Ranking five arrangements of Li₂⁴⁺ beside a charge −1 at R = 1.25 bohr

Two electrons move in the continuum around fixed charges Z = 3, 3 and −1, with X negative. In atomic units Ĥ is the sum of h = −∇²/2 − ΣZ/r for each electron and the Coulomb energies among the electrons and among the centres. With R = 1.25, the shapes are:
(a) Li(1), X and Li(2) lie on a line in that order, with spacing R (D∞h)
(b) Li(1), Li(2) and X lie on a line in that order, with spacing R (C∞v)
(c) Li(1) and Li(2) are each a distance R from X, at an angle of 90° (C2v, in the yz plane)
(d) Li(1) and Li(2) are each a distance R from X, at an angle of 120° (C2v, in the yz plane)
(e) Li(1), Li(2) and X form an equilateral triangle of side R (C2v, in the yz plane)
How are their lowest singlets and triplets ordered?

Bounds are rounded outwards (lower ones down, upper ones up). Widths come from the printed bounds.

Each shape's own Coulomb energy, and certified bounds on its lowest one-electron levels, are:

shape | centres' energy | lower bounds on the levels of h
(a) | −2·3/1.25 + 9/2.5 = −1.2 | 1σg −4.920, 1σu −4.888, 2σg −1.786
(b) | −3/1.25 + 9/1.25 − 3/2.5 = 3.6 | 1σ −6.836, 2σ −5.662, 1π −2.753
(c) | −2·3/1.25 + 9/1.7678 ≈ 0.291 | 1a₁ −5.551, 1b₂ −5.262, 2a₁ −2.216
(d) | −2·3/1.25 + 9/2.165 ≈ −0.643 | 1a₁ −5.140, 1b₂ −5.045, 2a₁ −2.056
(e) | −2·3/1.25 + 9/1.25 = 2.4 | 1a₁ −6.557, 1b₂ −5.522, 1b₁ −2.567

The electrons' repulsion is positive, so filling those levels gives a lower bound, called bare. Bazley's bound restores part of the repulsion, by the Cauchy–Schwarz inequality 1/r₁₂ ≥ (Q r₁₂ Q)⁻¹ on a set Q of orbital pairs. Correlated Gaussians give the upper bound. If that lies below Bazley's bound ρ on the next level of the same symmetry (or a later one, if several are treated together), their residual, weighted by the inverse kinetic energy, gives a third lower bound (Temple and Lehmann). The lowest singlet has no node and so is totally symmetric, while for other spins the lower bounds are taken over every symmetry and Gaussians are tried in the likeliest. The leading configurations' weights are uncertified. Energies below include the centres' own, unrounded. Each enclosure's width is divided by the difference between the table's highest and lowest upper bounds, and braces group overlapping enclosures.

singlet | lowest found | bare | Bazley | best enclosure | width
(a) | ¹Σg⁺ (1σg)² 52% | −11.040 | −10.614 | [−10.6115593, −10.6115468] | 0.00068%
(b) | ¹Σ⁺ (1σ)² 93% | −10.072 | −8.840 | [−8.7828434, −8.7827938] | 0.0027%
(c) | ¹A₁ (1a₁)² 72% | −10.811 | −10.027 | [−10.0098481, −10.0098222] | 0.0014%
(d) | ¹A₁ (1a₁)² 58% | −10.924 | −10.378 | [−10.3711088, −10.3710451] | 0.0035%
(e) | ¹A₁ (1a₁)² 94% | −10.714 | −9.534 | [−9.4765198, −9.4765007] | 0.0010%

So (a) < (d) < (c) < (e) < (b), with (a) the lowest of these by at least 0.2404380. Of 10 comparisons with the upper bounds, the bare bounds settle 2, Bazley's 10 and the best 10. Without the centres' energy the order is (b) < (e) < (c) < (d) < (a).

triplet | lowest found | bare | Bazley | best enclosure | width
(a) | ³Σu⁺ 1σg 1σu over 99% | −11.008 | −10.613 | [−10.61060533, −10.61060119] | 0.00016%
(b) | ³Σ⁺ 1σ 2σ over 99% | −8.898 | −8.093 | [−8.0776439, −8.0776212] | 0.00090%
(c) | ³B₂ 1a₁ 1b₂ over 99% | −10.522 | −9.952 | [−9.9411470, −9.9411268] | 0.00080%
(d) | ³B₂ 1a₁ 1b₂ over 99% | −10.829 | −10.369 | [−10.3631882, −10.3631757] | 0.00049%
(e) | ³B₂ 1a₁ 1b₂ over 99% | −9.679 | −8.891 | [−8.8723005, −8.8722680] | 0.0013%

So (a) < (d) < (c) < (e) < (b), with (a) the lowest of these by at least 0.24741299. Of 10 comparisons with the upper bounds, the bare bounds settle 7, Bazley's 10 and the best 10. Without the centres' energy the order is (b) < (e) < (c) < (d) < (a).